Low levels of a sum of two powers, bounded by tangent power laws

In the continuum in three dimensions, H = −∇² + V(r) (ħ = 1, mass ½), with V(r) = √r − 0.2/√r. A level (n,ℓ) has n radial nodes and angular momentum ℓ. Bound (0,0), (0,1), (1,0), (0,2), (0,3), (2,0), (1,2), (2,1) and (3,0), with errors relative to each level's kinetic energy.

Bounds are rounded outwards (lower ones down, upper ones up). Errors and gaps come from the printed numbers.

Here V′ = 0.1(1/r + 5)/√r is positive, and V″ = −0.05(3 + 5r)/r^(5/2). If V is a convex function of h(r), each tangent c + a h lies below V and bounds every level from below, by min–max. Concavity gives upper bounds. Any contact radius t is valid. The tables round the best t, and give the tangent's a and c, the level in the potential a h, and the bound that results. Errors are measured from the middle of the node count's intervals, in the last table.

For h = −1/r, rV″ + 2V′ = 0.05(1/r + 15)/√r is positive, so V is convex in h. Then a = 0.1√t (1 + 5t) and c = 1.5√t − 0.1/√t. The Coulomb levels give E ≥ c − 0.25a²/N², with N = n + ℓ + 1. This is best where t³V′ = 0.1t^(3/2) (1 + 5t) equals 2N².
level | N | t | a | c | level of a h | lower | error
(0,0) | 1 | 1.66 | 1.1982 | 1.8550 | −0.3589 | 1.496 | 48%
(0,1) | 2 | 3 | 2.7713 | 2.5403 | −0.4800 | 2.060 | 26%
(1,0) | 2 | 3 | 2.7713 | 2.5403 | −0.4800 | 2.060 | 72%
(0,2) | 3 | 4.1 | 4.35342 | 2.9879 | −0.5265 | 2.461 | 18%
(0,3) | 4 | 5.2 | 6.157 | 3.3767 | −0.5923 | 2.784 | 14%
(2,0) | 3 | 4.1 | 4.35342 | 2.9879 | −0.5265 | 2.461 | 79%
(1,2) | 4 | 5.2 | 6.157 | 3.3767 | −0.5923 | 2.784 | 39%
(2,1) | 4 | 5.2 | 6.157 | 3.3767 | −0.5923 | 2.784 | 62%
(3,0) | 4 | 5.2 | 6.157 | 3.3767 | −0.5923 | 2.784 | 83%

For h = r², rV″ − V′ = −0.25(1/r + 3)/√r is negative, so V is concave in h. Then a = 0.05(1 + 5t)/t^(5/2) and c = 0.25(3t − 1)/√t. The oscillator gives E ≤ c + M√a, with M = 4n + 2ℓ + 3. This is best where t³V′ = 0.1t^(3/2) (1 + 5t) equals 0.5M².
level | M | t | a | c | level of a h | upper | error
(0,0) | 3 | 2.3 | 0.07790 | 0.9726 | 0.8373 | 1.810 | 31%
(0,1) | 5 | 3.5 | 0.0403619 | 1.269491 | 1.004514 | 2.275 | 18%
(1,0) | 7 | 4.7 | 0.0255795 | 1.5106 | 1.1196 | 2.631 | 36%
(0,2) | 7 | 4.7 | 0.0255795 | 1.5106 | 1.1196 | 2.631 | 13%
(0,3) | 9 | 5.7 | 0.019015 | 1.6859 | 1.2411 | 2.927 | 9.7%
(2,0) | 11 | 6.7 | 0.0148457 | 1.84474 | 1.34027 | 3.186 | 36%
(1,2) | 11 | 6.7 | 0.0148457 | 1.84474 | 1.34027 | 3.186 | 24%
(2,1) | 13 | 7.7 | 0.012004 | 1.9911 | 1.4243 | 3.416 | 32%
(3,0) | 15 | 8.6 | 0.010143 | 2.1142 | 1.5107 | 3.625 | 36%

For h = −1/√r, rV″ + 3V′/2 = 0.5/√r is positive, so V is convex in h. Then a = 0.2 + t and c = 2√t. By scaling, E ≥ c + ε a^(4/3), where ε is a node-count bound for −∇² − 1/√r.
level | ε | t | a | c | level of a h | lower | error
(0,0) | −0.43805 | 1.83 | 2.0300 | 2.7055 | −1.1259 | 1.579 | 27%
(0,1) | −0.28662 | 3.1 | 3.3000 | 3.5214 | −1.4082 | 2.113 | 15%
(1,0) | −0.26321 | 3.4 | 3.6000 | 3.6878 | −1.4522 | 2.235 | 39%
(0,2) | −0.22151 | 4.2 | 4.4000 | 4.0988 | −1.5971 | 2.501 | 11%
(0,3) | −0.18401 | 5.3 | 5.5000 | 4.6043 | −1.7865 | 2.817 | 8.4%
(2,0) | −0.19756 | 4.9 | 5.1000 | 4.4272 | −1.7343 | 2.692 | 42%
(1,2) | −0.17682 | 5.6 | 5.8000 | 4.7329 | −1.8426 | 2.890 | 23%
(2,1) | −0.16942 | 5.9 | 6.1000 | 4.8580 | −1.8883 | 2.969 | 35%
(3,0) | −0.16171 | 6.2 | 6.4000 | 4.9800 | −1.9215 | 3.058 | 44%

For h = √r, rV″ + V′/2 = −0.1/r^(3/2) is negative, so V is concave in h. Then a = 0.2/t + 1 and c = −0.4/√t. By scaling, E ≤ c + ε a^(4/5), where ε is a node-count bound for −∇² + √r.
level | ε | t | a | c | level of a h | upper | error
(0,0) | 1.8334 | 2.1 | 1.09524 | −0.27603 | 1.97181 | 1.6958 | 2.5%
(0,1) | 2.3005 | 3.3 | 1.060606 | −0.22019 | 2.41138 | 2.1912 | 0.86%
(1,0) | 2.5507 | 4.1 | 1.0488 | −0.1975 | 2.6498 | 2.453 | 2.3%
(0,2) | 2.6576 | 4.4 | 1.045455 | −0.19069 | 2.75381 | 2.5632 | 0.46%
(0,3) | 2.9545 | 5.5 | 1.036364 | −0.17056 | 3.04014 | 2.8696 | 0.28%
(2,0) | 3.0512 | 5.9 | 1.0339 | −0.1647 | 3.1337 | 2.969 | 1.8%
(1,2) | 3.1204 | 6.2 | 1.03226 | −0.16064 | 3.20067 | 3.0401 | 0.75%
(2,1) | 3.2859 | 6.8 | 1.02941 | −0.15339 | 3.36299 | 3.2096 | 1.1%
(3,0) | 3.4522 | 7.5 | 1.0267 | −0.1461 | 3.5257 | 3.380 | 1.5%

A validated node count gives the true levels. They are shown with the gap between the best bounds above, the uncertified kinetic energy and mean radius, and the local power 1 + rV″/V′ there:
level | E between | envelope gap | ⟨T⟩ | ⟨r⟩ | power
(0,0) | 1.68581 and 1.68582 | 29% | 0.397 | 2.19 | 0.42
(0,1) | 2.18702 and 2.18703 | 16% | 0.483 | 3.42 | 0.44
(1,0) | 2.4406 and 2.4407 | 41% | 0.532 | 4.35 | 0.46
(0,2) | 2.56064 and 2.56065 | 11% | 0.551 | 4.55 | 0.46
(0,3) | 2.86788 and 2.86789 | 8.7% | 0.608 | 5.61 | 0.47
(2,0) | 2.9579 and 2.9580 | 44% | 0.629 | 6.27 | 0.47
(1,2) | 3.03526 and 3.03527 | 23% | 0.641 | 6.42 | 0.47
(2,1) | 3.20206 and 3.20207 | 36% | 0.674 | 7.24 | 0.47
(3,0) | 3.3691 and 3.3692 | 46% | 0.707 | 8.06 | 0.48

Of the eight steps between these levels in order of energy, the envelopes prove (0,0) < (0,1), (0,1) < (1,0), (1,0) < (0,2) and (0,2) < (0,3). Convexity in −1/r itself (Baumgartner–Grosse–Martin) puts (1,0) above (0,1), (1,2) above (0,3), (2,1) above (1,2) and (3,0) above (2,1), in fact by 0.25, 0.17, 0.17 and 0.17. Concavity in r² puts (1,0) below (0,2) and (2,0) below (1,2), in fact by 0.12 and 0.077.